Hydrogen in a spherical cavity: Temple and Lehmann bounds

In atomic units, H = −½∇² − 1/r acts in the 3D continuum region r < 8, with ψ = 0 at r = 8. Enclose E, the second level with ℓ = 1. Levels are counted within that sector.

Bounds, including intermediate ones, are rounded outwards (lower ones down, upper ones up). Gaps and percentages come from the printed numbers.

If E < ρ ≤ E₃, the third level, then (H − E)(H − ρ) ≥ 0. That gives Temple's E ≥ ⟨H⟩ − variance/(ρ − ⟨H⟩) whenever ⟨H⟩ < ρ. Removing the wall at r = 8 lowers every level, to the Coulomb level n = 1 + 3 = 4, so E₃ ≥ −1²/(2·4²) = −0.03125. A share 0.37 of the kinetic energy holds −1/r above its level n = 2, −0.125/0.37. The other 0.63 sees the empty cavity, whose third level exceeds 0.9289, so E₃ ≥ 0.63·0.9289 − 0.125/0.37 ≥ 0.2473. The tangent 1/r ≤ (27/32)/r² + 8/27 turns the empty cavity's Bessel order 3/2 into 3/4. That function's third positive zero exceeds 9.801, so E₃ ≥ 9.801²/128 − 8/27 ≥ 0.4541. Rounding down, take ρ = 0.45.

Put r = 8x and write the radial function as r f(x). On 0 < x < 1,
  Hf = [−x f″ − 4f′ − 16f]/(128x).
The measure is x⁴ dx, and f needs f(1) = 0. The first three basis functions are
  f₁ = 1 − x,  Hf₁ = −(3/32)/x + 1/8
  f₂ = x − x²,  Hf₂ = −(1/32)/x − 3/64 + (1/8)x
  f₃ = x² − x³,  Hf₃ = −5/64 + (1/64)x + (1/8)x²
i, j | ⟨fᵢ, fⱼ⟩ | ⟨fᵢ, Hfⱼ⟩ | ⟨Hfᵢ, Hfⱼ⟩
1, 1 | 1/105 | −1/1920 | 1/5120
1, 2 | 1/168 | −1/6720 | 23/122880
2, 2 | 1/252 | 1/13440 | 23/107520
1, 3 | 1/252 | 0 | 163/860160
2, 3 | 1/360 | 5/32256 | 103/430080
3, 3 | 1/495 | 17/80640 | 73/258048

The 2×2 secular equation 1280ε² − 224ε − 33 = 0 has roots −0.095359 and 0.27036 (rounded up), so E ≤ 0.27036. Lehmann's vector, which maximizes the Temple bound, is near
  f = 10f₁ − f₂ = 10 − 11x + x²,
  Hf = −(29/32)/x + 83/64 − (1/8)x,
with ⟨H⟩ = −1977/33760 ≈ −0.0586 and variance 0.01568. Subtracting 0.01568/0.5086 ≈ 0.0308 gives E ≥ −0.0894.
The 3×3 secular equation 262144ε³ − 239616ε² + 8448ε + 3729 = 0 has roots −0.10345, 0.16043 and 0.85710 (rounded up), so E ≤ 0.16043. Lehmann's vector is near
  f = 17f₁ − 47f₂ + 27f₃ = 17 − 64x + 74x² − 27x³,
  Hf = −(1/8)/x + 71/32 − (349/64)x + (27/8)x²,
with ⟨H⟩ = 165/997 ≈ 0.16550 and variance 0.003738. Subtracting 0.003738/0.2845 ≈ 0.01314 gives E ≥ 0.1523.

More polynomials close the gap, which is given relative to Δ = E₃ − E ≈ 0.426:
functions | Ritz upper | Temple with Ritz's vector | Lehmann lower | gap/Δ | seconds
2 | 0.28 | −0.61 | −0.09 | 0.87 | 0.002
3 | 0.1605 | 0.1280 | 0.1528 | 0.018 | 0.004
4 | 0.15747 | 0.15653 | 0.15685 | 0.0015 | 0.005
5 | 0.15738 | 0.15709 | 0.15727 | 2.6e-4 | 0.005
7 | 0.15736821 | 0.15736795 | 0.15736809 | 2.8e-7 | 0.007
9 | 0.157368197440 | 0.157368197387 | 0.157368197418 | 5.2e-11 | 0.01

The lower bound that each floor gives, with three functions (the last is min Hψ/ψ for a polynomial with two nodes):
floor | ρ | Lehmann
free atom | −0.03125 | no bound
shared kinetic energy | 0.2473 | 0.12613
inverse-square tangent | 0.4541 | 0.15303
local energy | 0.582 | 0.15660
At ρ = 0.45, raising the lower bound from 0.1528 to 0.157368197418 closes 59% of the 3-function gap.

Local-energy bounds on the lowest level at four values of ℓ:
ℓ | lower | upper
0 | −0.49998 | −0.49997
1 | −0.10446 | −0.10445
2 | 0.04605 | 0.04606
3 | 0.18782 | 0.18783
So E lies above the lowest levels of ℓ = 0, 1 and 2, and below every level of ℓ = 3.